Bose–Bose mixture on the zigzag chain at filling 1/2 + 1/2

Each site of the infinite zigzag chain (short bonds join i to i + 1, and long bonds i to i + 2) holds any number of bosons a and b, with n = n_a + n_b. A site has 2 short bonds and 2 long bonds.
H = −Σ_short K_ij − ¼ Σ_long K_ij + Σ u_i, with K_ij = a_i†a_j + b_i†b_j + h.c. and u = 6n_a(n_a − 1) + 12n_b(n_b − 1) + 6n_a n_b.
Bound e, the lowest energy per site at mean density ⟨n_a⟩ = 1/2 and ⟨n_b⟩ = 1/2.

Bounds and percentage ranges are rounded outwards (lower ends down, upper ends up). Gaps and other percentages come from the printed numbers.

Anderson's bound writes H as a sum of overlapping cluster Hamiltonians h, each at least its lowest level. Single bonds need no chemical potential here. Each h conserves N = Σ n, so small N can be diagonalized (levels at or near the minimum are rounded down, to certified floors). For the tail of large N, h is bounded by a sum of one-site floors, since ±K_ij ≤ n_i + n_j, and minimizing over the composition gives u ≥ (21/4)n² − 6n_a − 12n_b. Of the coefficients of n_a and n_b, the lower is used for n.
A short bond has h = −K₁₂ + 0.4(u₁ + u₂). On |a, b⟩, |ab, 0⟩ (symmetrized) it is [0, −2; −2, 2.4]. For N = 0…5 the lowest levels, with their (N_a, N_b), are 0, −1 (1, 0), −1.1324 (1, 1), 0.578 (2, 1), 3.669 (2, 2), 9.327 (3, 2). For whole n the floor is 2.1n² − 5.8n ≥ 5n − 13.5 on each end, so h ≥ 5N − 27, which is at least 3 from N = 6 on.
A long bond has 1/4 times the h of a short bond.
So e ≥ −1.1324 − 0.2831 ≥ −1.416.

Trial states bound e from above. The best Gutzwiller product of one-site states that was found has probabilities P(0), P(1), … ≈ 0.126, 0.749, 0.123, 0.002, <0.001, … with |⟨a⟩| = 0.53 and |⟨b⟩| = 0.47. From its unrounded amplitudes, on-site energy 0.8944 and hopping −1.2668 give e ≤ −0.372. Products of clusters of 2 sites, holding 1/2 of the short bonds, give −0.451. Matrix-product states of bond dimension 2, 4, 8 and 12 give −0.515, −0.618, −0.644 and −0.648.

In the table, a cluster's bonds first have equal weights within a class, each with its share of its ends. Then each u, n_a, n_b and bond gets its own weight. The chemical potential is optimized for every entry. Sectors up to the listed N are certified one by one, on symmetric states, which hold the lowest level by Perron–Frobenius. Gaps from the reweighted bounds to −0.648 are relative to T = 1.33, the size of the hopping energy in the matrix-product state.
clusters | sites | N ≤ | states in the largest sector | e ≥ (equal) | e ≥ (reweighted) | gap | seconds
bonds | 2, 2 | 18 | 50 | −1.416 | −1.416 | 58% | 1
pairs of adjacent bonds of one class | 3, 3 | 10 | 225 | −0.989 | −0.965 | 24% | 1
triangles | 3 | 10 | 225 | −0.945 | −0.942 | 22% | 0.7
two triangles on one bond | 4 | 12 | 3536 | −0.863 | −0.835 | 14% | 4

Once averaged over the lattice's symmetries, a state has the same ⟨n⟩, ⟨u⟩ and ⟨K⟩ throughout each class, and reweighting exploits that. The optimum of the equally weighted two triangles on one bond has these uncertified averages:
part | averages | its best share of the class's u or K
α: 2 sites of degree 2 | ⟨n⟩ = 1.00, ⟨u⟩ = 0.68 | 0.20
β: 2 sites of degree 3 | ⟨n⟩ = 1.00, ⟨u⟩ = 0.81 | 0.80
2 short bonds α–β | ⟨K⟩ = 1.41 | 0.51
2 long bonds α–β | ⟨K⟩ = 1.10 | 1.00
1 short bond β–β | ⟨K⟩ = 1.22 | 0.49
After reweighting, ⟨u⟩ = 0.78 on sites, ⟨K⟩ = 1.32 on short bonds and ⟨K⟩ = 1.19 on long bonds. Leaving the weights of n, of u or of the bonds unoptimized gives −0.844, −0.855 or −0.856. With all weights free, also making equivalent sites agree on every P(n) up to n = 4 gives −0.832. At the reweighted optimum (−0.835) the 4-site cluster has N = 4, and P(n) ≈ 0.116, 0.770, 0.113, 0.001, <0.001, … on a site of degree 3, against 0.097, 0.807, 0.095, 0.001, <0.001, … in the matrix-product state. Thus −0.832 ≤ e ≤ −0.648, and the Gutzwiller bound is too high by 20% to 35% of T.

With the hopping scaled by s, using reweighted triangles:
s | e ≥ | Gutzwiller e ≤
1/4 | −0.059 | 0.000
1/2 | −0.245 | 0.000
3/4 | −0.551 | −0.103
5/4 | −1.389 | −0.721
3/2 | −1.873 | −1.118
2 | −2.911 | −2.003
As e is concave in s, the true hopping energy at s = 1 is at least (−2.911 + 0.648)/1 = −2.263 and at most (−0.648 + 0.245)/0.5 = −0.806.